Raising a lower bound with T1 and T2 operators, a few at a time: the out-of-plane π electrons of the radical C#CN[CH2]

The radical C₃H₄N (SMILES C#CN[CH2], with its heavy atoms numbered from the left). Bond lengths in Å: C1–C2 1.21; N–C4 1.38. We keep 5 electrons in 4 atom-centred combinations of ROHF/6-31G* orbitals of the doublet, and freeze the other 24. They are 1 = px(C1), 2 = px(C2), 3 = p(N), 4 = p(C4).

Let a_p and b_p remove an up and a down electron from orbital p, and E_pq = a_p†a_q + b_p†b_q. Then H = Σ h_pq E_pq + ½ Σ (pq|rs) (E_pq E_rs − δ_qr E_ps) is defined by these rounded integrals, with h_pq = h_qp and (pq|rs) = (qp|rs) = (rs|pq). Any others are set to zero. That can drop small repulsion integrals, apart from their mean field, which we add to h. With that and the rounding, this H is only a model of the active space. Energies are in millihartree.
h11 = −1270, h22 = −1564, h33 = −1873, h44 = −1366, h12 = −168, h13 = 19, h23 = −138, h24 = 8, h34 = −128
(11|11) = 612, (11|22) = 359, (11|33) = 202, (11|44) = 145, (22|22) = 652, (22|33) = 347, (22|44) = 205, (33|33) = 701, (33|44) = 319, (44|44) = 576
(12|12) = 7, (23|23) = 5, (34|34) = 4
(11|12) = −5, (11|13) = 9, (11|14) = −4, (11|23) = −11, (11|24) = 2, (22|12) = −8, (22|23) = −7, (33|12) = −10, (33|13) = 12, (33|14) = −2, (33|23) = −4, (33|24) = −2, (33|34) = 5, (44|12) = −3

E₀ is the lowest energy of this finite-basis H for 5 electrons with total spin 1/2. ⟨H⟩ is linear in the moments γ_pq = ⟨E_pq⟩ and Γ(pq|rs) = ⟨E_pq E_rs⟩ − δ_qr γ_ps, the spin-free one- and two-electron reduced density matrices (RDMs). As H is real, we can take the state to be real, with γ_pq = γ_qp and Γ(pq|rs) = Γ(rs|pq) = Γ(qp|sr). Minimizing ⟨H⟩ over all values of the moments that meet a chosen set of necessary conditions is a semidefinite program, and gives a lower bound (the variational 2-RDM method, or bootstrap).

Our operators are the excitations E_pq, the triplet excitations M_pq = √6 b_p†a_q, the singlet pairs S_pq = b_q a_p + b_p a_q, the triplet pairs T_pq = √6 a_q a_p, the hole pairs S† and T†, and c_p = √2 a_p and c†. The square roots only clear fractions. Averaging a state over all directions of its spin leaves γ and Γ unchanged, so we always do so, for trial states too. Then γ and Γ determine the averages of our operators' products, through ⟨a_p†a_q⟩ = γ_pq/2, ⟨a_p†b_r†b_s a_q⟩ = [2Γ(pq|rs) + Γ(ps|rq)]/6 and ⟨a_p†a_r†a_s a_q⟩ = [Γ(pq|rs) − Γ(ps|rq)]/6, and the same with a and b exchanged.

The N-representability conditions that we impose are:
- Sum rules, two for the number of electrons and one for the total spin: Σ γ_pp = 5, Σ_r Γ(pq|rr) = 4γ_pq and Σ Γ(pq|qp) = −4.
- The square O†O has ⟨O†O⟩ ≥ 0 for every real combination O of the operators in a chosen basis, so that their moment matrix ⟨A†B⟩ is positive semidefinite. It has a block for each type of operator, and the constant 1 counts as type E. Complete blocks give the P (S, T), Q (S†, T†) and G (E, M) conditions.

For a cubic operator O, the three-body terms cancel in the anticommutator {O†, O} = O†O + OO†, which we take as its square. So ⟨{O†, O}⟩ ≥ 0 is one more condition on the same moments (Erdahl). Cubic operators in the basis get blocks of their own, with entries ⟨{A†, B}⟩. The blocks Ec and Ma hold the products E_pq c_r (spin 1/2) and M_pq a_r (spin 3/2), and if complete they give the T2 condition. Sc and Ta hold S_pq c_r (spin 1/2) and T_pq a_r (spin 3/2), and give T1. Not all are independent, as S_pq c_r + S_qr c_p + S_rp c_q = 0. As in the T2′ condition, block Ec can also take linear operators L′ and L″, through ⟨(O + L′)†(O + L′) + (O + L″)(O + L″)†⟩ ≥ 0.

This H is small enough to diagonalize, so we do that first. To make a trial state, we take the main kets of the exact lowest state, and optimize and round their amplitudes. This trial state, which we don't normalize, gives an upper bound. In its kets, pq creates the singlet pair a_p†b_q† + a_q†b_p†, pp creates a_p†b_p†, and a lone p creates a_p†.
ψ = 500|12 33 4⟩ + 434|11 33 4⟩ + 291|22 33 4⟩ − 188|12 44 3⟩ + 166|11 23 4⟩ − 165|13 22 4⟩ − 154|11 44 3⟩ − 139|22 44 3⟩ + 73|22 44 1⟩ − 55|11 44 2⟩ + 55|33 44 1⟩ − 51|11 33 2⟩ + 48|22 33 1⟩ + 44|11 22 4⟩ + 36|22 34 1⟩ + 36|23 44 1⟩ + 32|33 44 2⟩ − 28|11 34 2⟩ + 23|14 33 2⟩ + 13|11 22 3⟩
Its energy is U ≈ −5222.180, and its correlation energy, counted from the determinant of its most occupied natural orbitals, is 21. The orbitals hold 1.17, 0.97, 1.72 and 1.13 electrons, each rounded separately. By the gap we mean U minus the lower bound, and by a gain or loss a rise or fall of the lower bound. We also use E₀ to judge our progress and decide when to stop.

We start with every linear and quadratic operator in the basis. The bound is then −5223.505.

At each step we look for single operators or small groups that would rule out the current minimizer, and shortlist them, mainly by cheap estimates that use ψ. We try each candidate by solving again, and keep the one that raises the bound most per operator. Those that we show or work through are picked afterwards: the winner, and a sample that favours large gains and violations. Choices are made before rounding, and ties or very near ties are broken arbitrarily. Gains, losses and computed bounds follow from the rounded gaps, so a very small gain or loss shows as zero. Moments, matrix entries, weights and other diagnostics are each rounded from unrounded values, so they can disagree in the last digits, or show as zero when small. Numbers are computed in floating point unless they are called proved. Proved bounds are rounded outwards, and the windows between them come from the printed numbers, as do percentages. By the minimizer we mean the optimal moments, taken near their analytic centre if they aren't unique.

The dual solution is a certificate: it writes ⟨H⟩ as the bound plus nonnegative terms, such as weighted squares. A term's slack is its value in ψ, so the slacks add up to the gap and show where the bound, or ψ, falls short. In a tight certificate, an operator's square can therefore have a large weight only if the operator nearly annihilates ψ. A certificate's split into squares isn't unique, so squares that we quote in different places can come from different splits.

Step 1. The gap is 1.325. We try 14 candidates, and show 5.
Terms with most slack, taking at most one from each block: the square of E11 + 0.64 E22 + 0.24 E32 − 2.23 + … with weight 249 has 0.28; the square of M31 + 0.62 M12 − 0.61 M11 + 0.53 M41 + … with weight 27 has 0.25; the square of S11† − 0.85 S34† + 0.82 S23† − 0.68 S44† + … with weight 13 has 0.12.
Gains from some candidates: M11a3, M22a4, M31a2, M32a4 and M41a3 → 0.002; S11c2, S14c2, S14c3, S24c1 and S34c1 → 0.200; S13c4, S14c2, S14c3, S22c3 and S24c1 → 0.147; S13c4, S14c2, S14c3 and S24c1 → 0.119; S14c2, S14c3, S24c1 and S34c1 → 0.119.
A larger group can help where its members can't. So when progress is slow, we may also add many of a block's operators at once, and repeatedly drop those that the certificate needs least. Of the groups along the way that are small enough for one step (never over 14) and keep over 15% of the gain that the pruning starts with, we take the one that gains most per operator. Blocks that are hardly violated or lack fewer than four operators are left out. A dash means that the operators added gain too little to be worth pruning, or that pruning left no such group. In block Ec the pruning starts from only 64 of the missing operators.
block | lowest eigenvalue if complete | missing operators | gain from all | group left by pruning | its gain | per operator
Ec | −0.028 | 72 | 1.324 | – | – | –
Ma | −0.012 | 24 | 0.823 | M11a3, M11a4, M12a3, M12a4, M13a4, M21a3, M22a3, M31a2, M31a4, M32a3, M32a4, M41a3, M41a4, M42a4 | 0.521 | 0.037
Sc | −0.031 | 24 | 1.120 | S11c2, S11c3, S11c4, S14c2, S22c1, S22c3, S24c1, S33c1, S33c2, S33c4, S34c1, S34c2, S44c3 | 0.664 | 0.051
Ta | −0.0015 | 4 | 0.039 | – | – | –
We keep S11c2, S11c3, S11c4, S14c2, S22c1, S22c3, S24c1, S33c1, S33c2, S33c4, S34c1, S34c2 and S44c3.

If a square averages to −v at the minimizer, forcing it up to zero should raise the bound by about kv²/2, where k is its stiffness. A new operator often gains more than that, since it allows other squares too. One extra solve gives the stiffness of every square: 1/k = gᵀ(∇²Φ)⁻¹g, where g is the gradient of that average with respect to the independent moments, and Φ = −μ Σ log det is the interior-point solver's barrier, summed over the blocks and scalar inequalities, at the central path's point with μ = gap/200.

Step 2. The gap is 0.661. We try 13 candidates, and show 8.
Slack in each block or other part of the certificate, leaving out any that rounds to zero: E 0.08, M 0.17, S† 0.08, T† 0.06, Sc 0.27.
Terms with most slack: the square of S22c1 − 0.89 S11c2 + 0.77 S44c3 + 0.6 S14c2 + … with weight 10 has 0.12; the square of M33 − 0.63 M21 − 0.58 M12 + 0.44 M43 + … with weight 13 has 0.09.
The minimizer has Γ(14|41) = −0.722 (−0.704 in ψ; coefficient 0 in ⟨H⟩). For A = S14c2, B = S24c1, C = S34c1 and D = S13c4,
⟨{A†, A}⟩ = 4 − 2γ11 − 2γ22 − 2γ44 + Γ(11|22) + 2Γ(11|44) + 2Γ(14|41) + Γ(22|44) = 0.5651
⟨{A†, B}⟩ = −2 + γ11 + γ22 + γ44 − Γ(11|44) + Γ(12|21) − Γ(14|41) − Γ(22|44) − Γ(24|42) = 0.5022, ⟨{B†, B}⟩ = 4 − 2γ11 − 2γ22 − 2γ44 + Γ(11|22) + Γ(11|44) + 2Γ(22|44) + 2Γ(24|42) = 0.7530
⟨{A†, C}⟩ = γ23 + Γ(12|31) − Γ(23|44) − Γ(24|43) = −0.3088, ⟨{B†, C}⟩ = −2γ23 + Γ(11|23) + 2Γ(23|44) + 2Γ(24|43) = 0.0896, ⟨{C†, C}⟩ = 4 − 2γ11 − 2γ33 − 2γ44 + Γ(11|33) + Γ(11|44) + 2Γ(33|44) + 2Γ(34|43) = 1.189
⟨{A†, D}⟩ = γ23 − Γ(11|23) − Γ(12|31) + Γ(24|43) = 0.0940, ⟨{B†, D}⟩ = γ23 − Γ(11|23) − Γ(12|31) − Γ(23|44) − Γ(24|43) = 0.2192, ⟨{C†, D}⟩ = −2 + γ11 + γ33 + γ44 − Γ(11|33) − Γ(13|31) + Γ(14|41) − Γ(33|44) − Γ(34|43) = −0.7354, ⟨{D†, D}⟩ = 4 − 2γ11 − 2γ33 − 2γ44 + 2Γ(11|33) + Γ(11|44) + 2Γ(13|31) + Γ(33|44) = 1.242
So O = A − 0.9B + 0.6C + 0.42D has ⟨{O†, O}⟩ = −0.0065, against 0.0078 in ψ.
Adding S13c4 would give the enlarged matrix the lowest eigenvalue −0.0068, whose eigenvector's square has stiffness 3000, which suggests a gain of 0.069. It gains 0.088.
Other candidates:
add | lowest eigenvector of the enlarged matrix | eigenvalue −v | eigenvector's square in ψ | k | kv²/2 | gain
S12c3 | 0.5 S24c1 − 0.5 S44c3 − 0.4 S12c3 − 0.3 S14c2 + … | −0.0014 | 0.0023 | 4700 | 0.005 | 0.014
S13c2 | 0.7 S13c2 + 0.5 S24c1 − 0.4 S14c2 + 0.3 S11c3 + … | −0.0067 | 0.0020 | 3600 | 0.081 | 0.100
S13c2, S14c3, S23c1 | 0.6 S14c2 − 0.4 S24c1 − 0.4 S13c2 + 0.4 S23c1 + … | −0.012 | 0.0025 | 2400 | 0.17 | 0.224
S14c3 | 0.7 S14c2 − 0.5 S24c1 − 0.3 S14c3 − 0.2 S11c2 + … | −0.0078 | 0.0034 | 2200 | 0.067 | 0.088
S22c4 | 0.5 S22c1 + 0.4 S24c1 − 0.4 S14c2 − 0.2 S22c4 + … | −0.0023 | 0.0023 | 1700 | 0.004 | 0.027
S23c1 | 0.6 S23c1 + 0.4 S11c2 + 0.4 S22c3 + 0.4 S14c2 + … | −0.0027 | 0.0029 | 5500 | 0.020 | 0.030
S23c4 | 0.6 S14c2 − 0.5 S22c3 − 0.4 S24c1 + 0.3 S23c4 + … | −0.0028 | 0.0055 | 3300 | 0.013 | 0.019
We keep S13c2, which takes three electrons from px(C1), px(C2) and p(N). To see why S13c2 and S11c3 go together, note that S13c2|12 33 4⟩ = −0.5 S11c3|11 33 4⟩. These kets have amplitudes 500 and 434 in ψ, so they cancel in S13c2 + 0.58 S11c3. Its square averages to 0.22 in ψ, against 0.84 for S13c2 alone. The new certificate has S13c2 in the square of S24c1 + 0.93 S13c2 − 0.8 S44c3 + 0.58 S11c3 + 0.35 S22c3 + …, with weight 9.2, and its cross terms with S13c2 supply −12 of the coefficient −20 of Γ(12|33) in ⟨H⟩.

Step 3. The gap is 0.561. We try 12 candidates, and show 7.
The minimizer has Γ(14|41) = −0.716 (−0.704 in ψ; coefficient 0 in ⟨H⟩). For A = S14c2, B = S24c1, C = S34c1 and D = S13c4,
⟨{A†, A}⟩ = 4 − 2γ11 − 2γ22 − 2γ44 + Γ(11|22) + 2Γ(11|44) + 2Γ(14|41) + Γ(22|44) = 0.5756
⟨{A†, B}⟩ = −2 + γ11 + γ22 + γ44 − Γ(11|44) + Γ(12|21) − Γ(14|41) − Γ(22|44) − Γ(24|42) = 0.5004, ⟨{B†, B}⟩ = 4 − 2γ11 − 2γ22 − 2γ44 + Γ(11|22) + Γ(11|44) + 2Γ(22|44) + 2Γ(24|42) = 0.7460
⟨{A†, C}⟩ = γ23 + Γ(12|31) − Γ(23|44) − Γ(24|43) = −0.3126, ⟨{B†, C}⟩ = −2γ23 + Γ(11|23) + 2Γ(23|44) + 2Γ(24|43) = 0.0976, ⟨{C†, C}⟩ = 4 − 2γ11 − 2γ33 − 2γ44 + Γ(11|33) + Γ(11|44) + 2Γ(33|44) + 2Γ(34|43) = 1.1821
⟨{A†, D}⟩ = γ23 − Γ(11|23) − Γ(12|31) + Γ(24|43) = 0.0979, ⟨{B†, D}⟩ = γ23 − Γ(11|23) − Γ(12|31) − Γ(23|44) − Γ(24|43) = 0.2150, ⟨{C†, D}⟩ = −2 + γ11 + γ33 + γ44 − Γ(11|33) − Γ(13|31) + Γ(14|41) − Γ(33|44) − Γ(34|43) = −0.7279, ⟨{D†, D}⟩ = 4 − 2γ11 − 2γ33 − 2γ44 + 2Γ(11|33) + Γ(11|44) + 2Γ(13|31) + Γ(33|44) = 1.244
So O = A − 0.9B + 0.6C + 0.42D has ⟨{O†, O}⟩ = −0.0036, against 0.0078 in ψ.
Adding S13c4 would give eigenvalue −0.0046 and stiffness 4400, so we expect 0.047. It gains 0.070.
Other candidates:
add | eigenvector | −v | in ψ | k | kv²/2 | gain
S12c3 | 0.6 S13c2 − 0.4 S14c2 − 0.4 S44c3 + 0.3 S12c3 + … | −0.00087 | 0.0021 | 17000 | 0.006 | 0.020
S14c3 | 0.7 S14c2 − 0.5 S24c1 − 0.3 S14c3 − 0.2 S11c2 + … | −0.0053 | 0.0029 | 3200 | 0.045 | 0.070
S14c3, S22c4, S23c4 | 0.7 S14c2 − 0.3 S24c1 + 0.3 S11c4 − 0.3 S22c4 + … | −0.011 | 0.0033 | 1100 | 0.067 | 0.204
S14c3, S22c4, S24c3 | 0.7 S14c2 − 0.4 S24c1 + 0.3 S11c4 − 0.3 S14c3 + … | −0.010 | 0.0030 | 1200 | 0.060 | 0.204
S23c1 | 0.5 S23c1 + 0.4 S14c2 + 0.4 S44c3 − 0.4 S13c2 + … | −0.0013 | 0.0025 | 5400 | 0.005 | 0.020
S44c1 | 0.6 S22c1 + 0.4 S34c1 + 0.3 S22c3 − 0.3 S44c1 + … | −0.00058 | 0.0024 | 23000 | 0.004 | 0.009
We keep S13c4, which takes three electrons from px(C1), p(N) and p(C4).

Step 4. The gap is 0.491. We try 9 candidates, and show 7.
Terms with most slack: the square of S14c2 + 0.98 S22c1 + 0.7 S44c3 + 0.58 S34c1 + … with weight 12 has 0.12; the square of T23† + 0.85 T12† − 0.49 T13† + 0.49 T24† + … with weight 19 has 0.06; the square of E11 + 0.84 E32 − 0.78 E12 − 0.45 E31 + … with weight 52 has 0.05.
add | eigenvector | −v | in ψ | k | kv²/2 | gain
S22c4 | 0.5 S14c2 + 0.4 S22c1 + 0.4 S44c3 − 0.3 S22c4 + … | −0.0035 | 0.0032 | 8200 | 0.050 | 0.093
S22c4, S23c4 | 0.5 S14c2 − 0.4 S22c4 + 0.3 S11c4 − 0.3 S13c2 + … | −0.0057 | 0.0023 | 2300 | 0.037 | 0.134
S22c4, S24c3 | 0.5 S14c2 − 0.3 S22c4 + 0.3 S11c4 − 0.3 S13c2 + … | −0.0056 | 0.0022 | 2300 | 0.036 | 0.134
S23c1 | 0.6 S14c2 + 0.6 S23c1 + 0.3 S34c1 − 0.3 S24c1 + … | −0.0033 | 0.0018 | 4600 | 0.025 | 0.054
S24c3 | 0.7 S44c3 + 0.4 S22c3 + 0.3 S33c4 + 0.2 S24c3 + … | −0.0021 | 0.0014 | 12000 | 0.026 | 0.031
S44c1 | 0.5 S34c1 − 0.5 S44c1 + 0.4 S22c1 + 0.2 S14c2 + … | −0.0019 | 0.0018 | 20000 | 0.036 | 0.039
S44c2 | 0.6 S11c2 + 0.4 S14c2 + 0.4 S44c2 + 0.3 S22c1 + … | −0.0011 | 0.00080 | 17000 | 0.010 | 0.023
We keep S22c4, which takes three electrons from px(C2) and p(C4). The new certificate has S22c4 in the square of S22c1 + 0.62 S44c3 + 0.44 S14c2 − 0.22 S22c4 + …, with weight 27.

Step 5. The gap is 0.398. We try 6 candidates, and show 5.
add | eigenvector | −v | in ψ | k | kv²/2 | gain
S12c3 | 0.6 S14c2 − 0.5 S12c3 + 0.3 S11c3 + 0.3 S13c4 + … | −0.0019 | 0.0011 | 26000 | 0.047 | 0.044
S23c1 | 0.6 S14c2 + 0.6 S23c1 + 0.2 S34c1 − 0.2 S33c1 + … | −0.0022 | 0.0012 | 12000 | 0.029 | 0.044
S23c4 | 0.5 S44c3 + 0.4 S22c3 − 0.3 S23c4 − 0.3 S14c2 + … | −0.0022 | 0.00038 | 16000 | 0.039 | 0.041
S24c3 | 0.5 S44c3 + 0.4 S22c3 + 0.3 S24c3 − 0.3 S14c2 + … | −0.0022 | 0.00040 | 14000 | 0.034 | 0.041
S44c2 | 0.6 S11c2 + 0.5 S22c1 + 0.3 S44c2 + 0.3 S14c2 + … | −0.00067 | 0.00070 | 17000 | 0.004 | 0.009
We keep S12c3, which takes three electrons from px(C1), px(C2) and p(N). Note that S11c3|11 33 4⟩ = S12c3|12 33 4⟩. These kets have amplitudes 434 and 500 in ψ, so they cancel in S11c3 − 0.87 S12c3. Its square averages to 0.53 in ψ, against 1.9 for S11c3 alone. The new certificate has S12c3 in the square of S14c2 − 0.91 S12c3 + 0.64 S11c3 + 0.45 S13c4 + …, with weight 10.

Step 6. The gap is 0.354. We try 4 candidates.
Terms with most slack: the square of S22c1 + 0.94 S44c3 + 0.83 S14c2 + 0.64 S11c2 + … with weight 16 has 0.12; the square of M32 − 0.87 M31 + 0.58 M22 − 0.55 M21 + … with weight 27 has 0.034.
add | eigenvector | −v | in ψ | k | kv²/2 | gain
S23c4 | 0.5 S22c3 + 0.5 S44c3 − 0.4 S12c3 − 0.4 S23c4 + … | −0.0029 | 0.00014 | 12000 | 0.050 | 0.075
S24c3 | 0.5 S22c3 + 0.5 S44c3 − 0.4 S12c3 + 0.4 S24c3 + … | −0.0030 | 0.00016 | 11000 | 0.050 | 0.075
S44c1 | 0.5 S44c1 − 0.4 S34c1 − 0.3 S24c1 + 0.3 S11c2 + … | −0.0012 | 0.00062 | 14000 | 0.010 | 0.010
S44c2 | 0.4 S44c2 + 0.4 S11c2 + 0.4 S22c1 − 0.4 S11c3 + … | −0.0011 | 0.0013 | 22000 | 0.013 | 0.017
We keep S23c4, which takes three electrons from px(C2), p(N) and p(C4). The new certificate has S23c4 in the square of S22c1 + 0.86 S12c3 − 0.82 S22c3 + 0.56 S23c4 + …, with weight 19.

Step 7. The gap is 0.279. We try 2 candidates.
Slack by part: E 0.046, M 0.028, S† 0.027, T† 0.011, Sc 0.167.
As a check, we then solve for each operator not yet in block Sc, with these gains: S12c4 → 0.000; S14c3 → 0.000; S23c1 → 0.000; S24c3 → 0.000; S44c1 → 0.054; S44c2 → 0.026.
The best of these is also the best of our candidates. We keep S44c1, which takes three electrons from px(C1) and p(C4). Note that S44c1|12 44 3⟩ = −2 S34c1|12 33 4⟩. These kets have amplitudes −188 and 500 in ψ, so they cancel in S44c1 − 0.75 S34c1. Its square averages to 0.18 in ψ, against 0.58 for S44c1 alone. The new certificate has S44c1 in the square of S22c1 − 0.83 S44c1 + 0.66 S44c3 + 0.56 S34c1 + …, with weight 12.

Step 8. The gap is 0.225. We try 1 candidate.
Gains from some candidates: S44c2 → 0.020.
We keep S44c2, which takes three electrons from px(C2) and p(C4). Note that S44c2|12 44 3⟩ = −2 S34c2|12 33 4⟩. These kets have amplitudes −188 and 500 in ψ, so they cancel in S44c2 − 0.75 S34c2. Its square averages to 0.16 in ψ, against 0.55 for S44c2 alone. The new certificate has S44c2 in the square of S11c2 + 0.95 S12c3 − 0.85 S11c3 + 0.61 S44c2 − 0.43 S34c2 + …, with weight 10.

Step 9. The gap is 0.205.
Slack by part: E 0.037, M 0.017, S† 0.020, T† 0.003, Sc 0.128.
Terms with most slack: the square of S14c2 − 0.96 S13c2 − 0.84 S24c1 + 0.79 S34c1 + … with weight 10 has 0.09; the square of E32 + 0.92 E11 − 0.88 E31 − 0.79 E12 + … with weight 40 has 0.037.
We find no single operator or small group that rules out the minimizer.
We again add many operators at once and prune them. In block Ec the pruning starts from only 64 of the missing operators.
block | lowest eigenvalue if complete | missing operators | gain from all | group left by pruning | its gain | per operator
Ec | −0.0019 | 72 | 0.204 | – | – | –
Ma | −0.0015 | 24 | 0.099 | M11a3, M11a4, M12a3, M12a4, M13a4, M21a3, M21a4, M22a3, M31a2, M31a4, M32a3, M32a4, M41a4, M42a4 | 0.049 | 0.0035
We keep M11a3, M11a4, M12a3, M12a4, M13a4, M21a3, M21a4, M22a3, M31a2, M31a4, M32a3, M32a4, M41a4 and M42a4.

Step 10. The gap is 0.156. We try 14 candidates.
As a check, we then solve for each operator not yet in block Ma, with these gains: M11a2 → 0.002; M21a2 → 0.007; M22a4 → 0.008; M23a4 → 0.007; M31a3 → 0.002; M33a4 → 0.013; M41a2 → 0.000; M41a3 → 0.006; M42a3 → 0.003; M43a4 → 0.011.
The best of these is also the best of our candidates. We keep M33a4, which takes two electrons from p(N) and p(C4) and puts one into p(N).

Step 11. The gap is 0.143. We try 14 candidates, and show 7.
add | eigenvector | −v | in ψ | k | kv²/2 | gain
M21a2, M22a4, M42a3 | 0.6 M32a3 − 0.5 M12a3 + 0.3 M21a2 + 0.2 M32a4 + … | −0.00058 | 0.00034 | 50000 | 0.008 | 0.015
M21a2, M23a4, M42a3 | 0.6 M32a3 − 0.5 M12a3 + 0.3 M21a2 + 0.3 M32a4 + … | −0.00060 | 0.00023 | 52000 | 0.009 | 0.016
M21a2, M42a3 | 0.5 M32a3 − 0.4 M12a3 + 0.4 M21a2 − 0.3 M21a3 + … | −0.00051 | 0.00039 | 53000 | 0.007 | 0.011
M22a4, M42a3 | 0.6 M32a3 − 0.5 M12a3 + 0.2 M11a3 + 0.2 M42a3 + … | −0.00045 | 0.00037 | 55000 | 0.006 | 0.009
M23a4 | 0.5 M21a3 − 0.5 M22a3 − 0.4 M12a3 + 0.03 M23a4 + … | −0.000067 | 0.00034 | 1300000 | 0.003 | 0.004
M23a4, M42a3 | 0.6 M32a3 − 0.6 M12a3 + 0.3 M42a3 + 0.3 M11a3 + … | −0.00042 | 0.00029 | 54000 | 0.005 | 0.009
M42a3 | 0.6 M32a3 − 0.5 M12a3 + 0.3 M22a3 + 0.2 M42a3 + … | −0.00019 | 0.00072 | 44000 | 0.001 | 0.001
We keep M21a2 and M42a3.

Step 12. The gap is 0.132. We try 10 candidates, and show 7.
Terms with most slack: the square of S11c2 + 0.81 S22c1 + 0.64 S14c2 − 0.47 S24c1 + … with weight 13 has 0.039; the square of E32 − 0.9 E31 + 0.64 E11 − 0.6 E33 + … with weight 62 has 0.026.
add | eigenvector | −v | in ψ | k | kv²/2 | gain
M11a2 | 0.5 M12a3 − 0.4 M21a3 − 0.3 M31a2 − 0.3 M11a2 + … | −0.000082 | 0.00036 | 200000 | 0.001 | 0.002
M23a4 | 0.6 M12a3 − 0.5 M32a3 − 0.3 M11a3 − 0.07 M23a4 + … | −0.00019 | 0.00026 | 290000 | 0.005 | 0.005
M11a2, M23a4, M41a3 | 0.6 M12a3 − 0.4 M32a3 − 0.3 M21a2 − 0.3 M11a3 + … | −0.00035 | 0.00018 | 270000 | 0.017 | 0.015
M11a2, M23a4, M43a4 | 0.6 M12a3 − 0.4 M32a3 − 0.3 M11a3 − 0.3 M21a2 + … | −0.00034 | 0.00014 | 270000 | 0.016 | 0.015
M22a4 | 0.7 M12a3 − 0.5 M32a3 − 0.3 M11a3 − 0.1 M22a4 + … | −0.00014 | 0.00034 | 400000 | 0.004 | 0.004
M31a3 | 0.6 M12a3 − 0.4 M21a2 − 0.4 M32a3 − 0.07 M31a3 + … | −0.000066 | 0.00052 | 430000 | 0.001 | 0.001
M41a2 | 0.6 M12a3 − 0.4 M32a3 + 0.4 M31a2 + 0.1 M41a2 + … | −0.000084 | 0.00047 | 470000 | 0.002 | 0.002
We keep M23a4, which takes two electrons from p(N) and p(C4) and puts one into px(C2).

With 38 operators added, the bound is −5222.307 and the gap is 0.127. We stop here to keep the program small.

To judge what completing one block would gain, we can add up kv²/2 over the negative eigenvectors that it would have at the last minimizer:
block | lowest eigenvalue | Σ kv²/2 | gain
Ec | −0.0021 | 0.19 | 0.126
Ma | −0.00034 | 0.012 | 0.021
Sc | 0 | 0 | 0.000
Ta | 0.0019 | 0 | 0.000
Completing every cubic block would leave a gap of 0.001.

The sum-of-squares certificate for the conditions that we chose, rounded to rational numbers and verified in exact arithmetic, proves E₀ ≥ −5222.308. These are some of its main squares:
weight | operator | slack
37 | S11c2 + 0.62 S22c1 − 0.34 S11c3 + 0.34 S22c3 + … | 0.016
20 | S22c1 − 0.77 S22c3 + 0.7 S11c3 + 0.7 S13c2 + … | 0.009
18 | M12a3 − 0.63 M21a3 − 0.55 M11a3 + 0.51 M22a3 + … | 0.015
15 | M32a3 − 0.82 M21a3 + 0.79 M22a3 − 0.67 M31a2 + … | 0.010
6.6 | S12c3 − 0.71 S14c2 − 0.61 S11c3 + 0.54 S13c2 + … | 0.017
3.0 | S24c1 + 0.94 S22c3 − 0.8 S14c2 + 0.75 S13c2 + … | 0.011
Note that S14c2|12 33 4⟩ = S24c1|12 33 4⟩ and S14c2|14 33 2⟩ = −2 S24c1|12 33 4⟩. In ψ, |12 33 4⟩ and |14 33 2⟩ have amplitudes 500 and 23, so they cancel in S14c2 − 0.91 S24c1. Its square averages to 0.31 in ψ, against 0.60 for S14c2 alone.

With the trial state, we have proved −5222.308 ≤ E₀ ≤ −5222.180, a window of 0.128, or 0.61% of ψ's correlation energy. Our earlier diagonalization gave E₀ ≈ −5222.182, so the lower bound is off by 0.126 and the upper by 0.002.